Power iteration with two-sided bounds for atoms coupled to cavities on two triangles that share a side

The bonds ⟨ij⟩ are 1–2, 1–3, 2–3, 2–4, 3–4. N bosonic excitations hop by −Σ t(bᵢ†bⱼ + bⱼ†bᵢ). On sites 1 and 4 a two-level atom holds at most one, at energy δ, and elsewhere a cavity holds any number, at energy 0. Enclose the lowest eigenvalue E₀ for
  (a) N = 4; t = 2 on 2–3 and 1 elsewhere; δ = −6
  (b) N = 4; t = 1; δ = −1
  (c) N = 4; t = 1; δ = 2

Bounds are rounded outwards (lower ones down, upper ones up). Percentages come from the rounded numbers as printed.

(a) Use the symmetric wavefunction ψ of the N positions, labelled by the sites' occupations. A hop from a site with n bosons then carries a factor n. No off-diagonal element is positive, so by Perron–Frobenius some ground state is nonnegative and has every symmetry. Up to the site permutations (1 4) and (2 3), the amplitudes (with their weights) are ψ₁ on 1300 (16), ψ₂ on 1210 (48), ψ₃ on 1201 (24), ψ₄ on 1111 (24), ψ₅ on 0400 (2), ψ₆ on 0310 (8), ψ₇ on 0220 (6). The weight w counts the configurations that share an amplitude, times N!/Π nᵢ!. H is symmetric for the squared norm Σ wψ², and ⟨H⟩ = Σ wψ(Hψ)/Σ wψ². On the amplitudes, H acts as
  (Hψ)₁ = −6ψ₁ − 6ψ₂ − 3ψ₃ − ψ₅ − ψ₆
  (Hψ)₂ = −2ψ₁ − 10ψ₂ − ψ₃ − 2ψ₄ − ψ₆ − ψ₇
  (Hψ)₃ = −2ψ₁ − 2ψ₂ − 12ψ₃ − 4ψ₄
  (Hψ)₄ = −4ψ₂ − 4ψ₃ − 12ψ₄
  (Hψ)₅ = −8ψ₁ − 8ψ₆
  (Hψ)₆ = −2ψ₁ − 6ψ₂ − 2ψ₅ − 6ψ₇
  (Hψ)₇ = −8ψ₂ − 8ψ₆

For any positive ψ, E₀ lies between the least and the greatest ratio Hψ/ψ (Collatz–Wielandt), taken entry by entry. A well-chosen constant minus H amplifies the ground state. Apply −11 − H repeatedly, removing common factors. Each row gives valid bounds, rounded outwards, with the first entry that sets each, and the best are kept:
ψ | Hψ | least ratio | greatest ratio
(1, 1, 1, 1, 1, 1, 1) | (−17, −17, −20, −20, −16, −16, −16) | −20.0000 (ψ₃) | −16.0000 (ψ₅)
(6, 6, 9, 9, 5, 5, 5) | (−109, −109, −168, −168, −88, −88, −88) | −18.6667 (ψ₃) | −17.6000 (ψ₅)
(43, 43, 69, 69, 33, 33, 33) | (−789, −789, −1276, −1276, −608, −608, −608) | −18.4928 (ψ₃) | −18.3488 (ψ₁)
(316, 316, 517, 517, 245, 245, 245) | (−5833, −5833, −9536, −9536, −4488, −4488, −4488) | −18.4589 (ψ₁) | −18.3183 (ψ₅)
The last ψ has ⟨H⟩ = −372204928/20181056 ≤ −18.4432.

Hence −18.4589 ≤ E₀ ≤ −18.4432, a gap of 0.24% of the trial energy's depth below the best unsymmetrized configuration (at −12). Numerically (uncertified) E₀ ≈ −18.4434, so the lower bound has 99% of the slack.

(b) Now
  (Hψ)₁ = −ψ₁ − 3ψ₂ − 3ψ₃ − ψ₅ − ψ₆
  (Hψ)₂ = −ψ₁ − 3ψ₂ − ψ₃ − 2ψ₄ − ψ₆ − ψ₇
  (Hψ)₃ = −2ψ₁ − 2ψ₂ − 2ψ₃ − 2ψ₄
  (Hψ)₄ = −4ψ₂ − 2ψ₃ − 2ψ₄
  (Hψ)₅ = −8ψ₁ − 4ψ₆
  (Hψ)₆ = −2ψ₁ − 6ψ₂ − ψ₅ − 3ψ₇
  (Hψ)₇ = −8ψ₂ − 4ψ₆

Apply −2 − H repeatedly:
ψ | Hψ | least ratio | greatest ratio
(1, 1, 1, 1, 1, 1, 1) | (−9, −9, −8, −8, −12, −12, −12) | −12.0000 (ψ₅) | −8.0000 (ψ₃)
(7, 7, 6, 6, 10, 10, 10) | (−66, −66, −52, −52, −96, −96, −96) | −9.6000 (ψ₅) | −8.6666 (ψ₃)
(13, 13, 10, 10, 19, 19, 19) | (−120, −120, −92, −92, −180, −180, −180) | −9.4737 (ψ₅) | −9.2000 (ψ₃)
(47, 47, 36, 36, 71, 71, 71) | (−438, −438, −332, −332, −660, −660, −660) | −9.3192 (ψ₁) | −9.2222 (ψ₃)
(172, 172, 130, 130, 259, 259, 259) | (−1596, −1596, −1208, −1208, −2412, −2412, −2412) | −9.3128 (ψ₅) | −9.2790 (ψ₁)
The last ψ has ⟨H⟩ = −35102016/3777872 ≤ −9.2914.

Hence −9.3128 ≤ E₀ ≤ −9.2914, a gap of 0.29% of the trial energy's depth below the best unsymmetrized configuration (at −2). Numerically E₀ ≈ −9.2915, so the lower bound has over 99% of the slack.

(c) Now
  (Hψ)₁ = 2ψ₁ − 3ψ₂ − 3ψ₃ − ψ₅ − ψ₆
  (Hψ)₂ = −ψ₁ − ψ₃ − 2ψ₄ − ψ₆ − ψ₇
  (Hψ)₃ = −2ψ₁ − 2ψ₂ + 4ψ₃ − 2ψ₄
  (Hψ)₄ = −4ψ₂ − 2ψ₃ + 4ψ₄
  (Hψ)₅ = −8ψ₁ − 4ψ₆
  (Hψ)₆ = −2ψ₁ − 6ψ₂ − ψ₅ − 3ψ₇
  (Hψ)₇ = −8ψ₂ − 4ψ₆

Apply 2 − H repeatedly:
ψ | Hψ | least ratio | greatest ratio
(1, 1, 1, 1, 1, 1, 1) | (−6, −6, −2, −2, −12, −12, −12) | −12.0000 (ψ₅) | −2.0000 (ψ₃)
(4, 4, 2, 2, 7, 7, 7) | (−24, −24, −12, −12, −60, −60, −60) | −8.5715 (ψ₅) | −6.0000 (ψ₁)
(16, 16, 8, 8, 37, 37, 37) | (−114, −114, −48, −48, −276, −276, −276) | −7.4595 (ψ₅) | −6.0000 (ψ₃)
(73, 73, 32, 32, 175, 175, 175) | (−519, −519, −228, −228, −1284, −1284, −1284) | −7.3372 (ψ₅) | −7.1095 (ψ₁)
The last ψ has ⟨H⟩ = (−606192 − 1818576 − 175104 − 175104 − 449400 − 1797600 − 1348200)/(85264 + 255792 + 24576 + 24576 + 61250 + 245000 + 183750) ≤ −7.2371.

Hence −7.3372 ≤ E₀ ≤ −7.2371, a gap of 1.4% of the trial energy's depth below the best unsymmetrized configuration (at 0). Numerically E₀ ≈ −7.2389, so the lower bound has 98% of the slack.